Extended Bose–Hubbard model on the triangular tube at filling 1/2

Each site of the infinite triangular tube (three legs, joined by a triangle of rungs at every step) holds any number of bosons, n = b†b. A site has 2 leg bonds and 2 rung bonds.
H = −Σ_leg K_ij − 2 Σ_rung K_ij + ½ Σ_leg n_i n_j + Σ_rung n_i n_j + Σ u_i, with K_ij = b_i†b_j + h.c. and u = 2n(n − 1).
Bound e, the lowest energy per site at mean density ⟨n⟩ = 1/2.

Bounds and percentage ranges are rounded outwards (lower ends down, upper ends up). Gaps and other percentages come from the printed numbers.

Anderson's bound writes H as a sum of overlapping cluster Hamiltonians h, each at least its lowest level. A chemical potential handles the density: replacing u by v = u + 3n shifts e by 1.5. Each h conserves N = Σ n, so small N can be diagonalized (levels at or near the minimum are rounded down, to certified floors). For the tail of large N, h is bounded by a sum of one-site floors, since ±K_ij ≤ n_i + n_j, and n_i n_j ≥ 0.
A leg bond has h = −K₁₂ + ½n₁n₂ + (1/6)(v₁ + v₂). On |1, 1⟩, |2, 0⟩ (symmetrized) it is [3/2, −2; −2, 5/3]. For N = 0…4 the lowest levels are 0, −0.5001, −0.418, 0.245, 1.49. For whole n the floor is (1/3)n² − (5/6)n ≥ 0.7n − 26/15 on each end, so h ≥ 0.7N − 52/15, which is at least 0.0333 from N = 5 on.
A rung bond has 2 times the h of a leg bond.
So e ≥ −1.5 − 0.5001 − 1.0002 ≥ −3.001.

For the star of bonds around a site, let h be 0.62u + 1.72n at the centre, plus the mean of 0.14u + 0.49n − K + 0.5n n_centre over its 2 leg neighbours, plus the mean of 0.24u + 1.19n − 2K + n n_centre over its 2 rung neighbours. For N = 0…6 the lowest levels are 0, −0.583, −0.7951, −0.7957, −0.64, −0.348, 0.07, and none is below 0.605 from there to N = 12. For whole n the floor is 1.24n² − 2.52n ≥ 0.6n − 1.88 on the centre, 0.14n² − 0.395n ≥ 0.6n − 1.74 on each of 2 tips and 0.24n² − 0.645n ≥ 0.6n − 1.575 on each of 2 tips, so h ≥ 0.6N − 8.51, which is at least −0.71 from N = 13 on. The stars add up to H with u replaced by u + 3.4n, so e ≥ −1.7 − 0.7957 ≥ −2.496.

Trial states bound e from above. The best Gutzwiller product of one-site states that was found has probabilities P(0), P(1), … ≈ 0.572, 0.361, 0.063, 0.004, <0.001, … with |⟨b⟩| = 0.70. From its unrounded amplitudes, on-site energy 0.3088, neighbours' interaction 0.375 and hopping −2.91978 give e ≤ −2.235. Products of clusters of 2 sites, holding 1/6 of the leg bonds and 1/3 of the rung bonds, give −2.256. Matrix-product states of bond dimension 2, 4, 8 and 12 give −2.347, −2.364, −2.369 and −2.370.

In the table, a cluster's bonds first have equal weights within a class, each with its share of its ends. Then each u, n, K_ij and n_i n_j gets its own weight. The chemical potential is optimized for every entry. Sectors up to the listed N (lower for a row's smaller clusters) are certified one by one, on symmetric states, which hold the lowest level by Perron–Frobenius. A star's rim is the bonds among its tips. Gaps from the reweighted bounds to −2.370 are relative to T = 2.90, the size of the hopping energy in the matrix-product state.
clusters | sites | N ≤ | states in the largest sector | e ≥ (equal) | e ≥ (reweighted) | gap | seconds
bonds | 2, 2 | 24 | 13 | −3.001 | −3.001 | 22% | 0.2
triangles + leg bonds | 3, 2 | 8 | 10 | −2.749 | −2.693 | 11% | 0.1
4-rings | 4 | 10 | 76 | −2.618 | −2.618 | 8.6% | 0.08
stars | 5 | 13 | 756 | −2.504 | −2.496 | 4.3% | 0.6
stars with their rims | 5 | 13 | 756 | −2.506 | −2.494 | 4.3% | 0.6
sections 2 sites long | 6 | 15 | 1353 | −2.485 | −2.485 | 4.0% | 0.4

At the optimum the 6-site cluster has N = 3, and P(n) ≈ 0.554, 0.394, 0.051, 0.001, <0.001, …, against 0.560, 0.382, 0.056, 0.002, <0.001, … in the matrix-product state. Thus −2.485 ≤ e ≤ −2.370, and the Gutzwiller bound is too high by 4.6% to 8.7% of T.

With the hopping scaled by s, using reweighted sections 2 sites long:
s | e ≥ | Gutzwiller e ≤ | its largest |⟨b⟩|
1/4 | −0.338 | −0.136 | 0.64
1/2 | −1.030 | −0.802 | 0.68
3/4 | −1.752 | −1.510 | 0.69
5/4 | −3.224 | −2.969 | 0.70
3/2 | −3.966 | −3.706 | 0.70
2 | −5.455 | −5.190 | 0.70
As e is concave in s, the true hopping energy at s = 1 is at least (−5.455 + 2.37)/1 = −3.085 and at most (−2.37 + 0.338)/0.75 < −2.709.